Temple and Schur bounds for Fe₃ as a sulfide-bridged linear trimer

Sites 1, 3 are Fe²⁺ (s = 2); site 2 is Fe³⁺ (s = 5/2). H = Σ J Sᵢ·Sⱼ over 3 bonds (model values, cm⁻¹):
J = 250 on 2–3
J = 200 on 1–2
J = 100 on 1–3
Bound E(S), the lowest energy of total spin S, and find the ground state's spin.

Bounds are rounded outwards (lower ones down, upper ones up), and the squared elements w and the terms of Schur's sum are rounded up. Errors and differences come from the printed numbers.

With S(…) summing spins, H is H₀ = 100 S₁·S₃ + 200 S(1,3)·S₂ plus V = 50 S₂·S₃. If S(1,3) has spin a, H₀ has Kambe's levels ε = −50 a(a+1) + 100 S(S+1) − 1475. Also 50 S₂·S₃ ≥ −50×2×(5/2 + 1) = −350.

By Weyl, a sector's nth level is at least its nth ε − 350; ρ is this bound for n = 2. Its first Kambe state has ⟨H⟩ = η ≥ E, where each bond of V adds J × projection factors × the dot product of the groups it joins. V's squared elements w to other states follow from 6j symbols, and only nonzero ones are listed. Temple gives E ≥ η − Σw/(ρ − η) if η < ρ. The Schur complement gives E ≥ L if L < ρ and Σ w/(ε − 350 − L) ≤ η − L.

S = 3/2, 4 multiplets: a = 4 at ε = −2100, 3 at −1700, 2 at −1400, 1 at −1200.
  η = −2100 + 50×(1/2)×(−25/2) = −2412.5, and ρ = −2050.
  To a = 3 at −1700: w = 50²×135/112 < 3014
  Temple: E ≥ −2412.5 − 3014/362.5 ≥ −2420.82.
  Schur: L = −2420.64 works, as 3014/370.64 ≤ 8.132 ≤ 8.14.

S = 1/2, 2 multiplets: a = 3 at ε = −2000, 2 at −1700.
  η = −2000 + 50×(1/2)×(−10) = −2250, and ρ = −2050.
  To a = 2 at −1700: w = 50²×1 = 2500
  Temple: E ≥ −2250 − 2500/200 ≥ −2262.50.
  Schur: L = −2261.81 works, as 2500/211.81 ≤ 11.804 ≤ 11.81.

Diagonalization certifies −2418.5809 ≤ E(3/2) ≤ −2418.5808. Errors from that upper end, relative to η − E ≈ −2412.5 + 2418.5808 = 6.0808, with Schur and Ritz keeping the lowest Kambe states exactly:
  Weyl: ≥ −2450 (517%)
  Temple: ≥ −2420.82 (37%)
  1 state: ≥ −2420.64 (34%), ≤ −2412.5 (100%)
  2 states: ≥ −2418.620 (0.64%), ≤ −2418.45 (2.2%)
  3 states: ≥ −2418.5814 (<0.01%), ≤ −2418.5790 (0.030%)
Second-order perturbation theory, −2412.5 − 3014/400 ≈ −2420.04, is too low by 24% of η − E.

For other spins Weyl gives E(5/2) ≥ −1950 from a = 4, E(7/2) ≥ −1250 from a = 4, E(9/2) ≥ −350 from a = 4, and no less for the rest. So S = 3/2 is lowest, by between −2261.81 + 2418.5808 = 156.7708 and −2250 + 2418.5809 = 168.5809 cm⁻¹.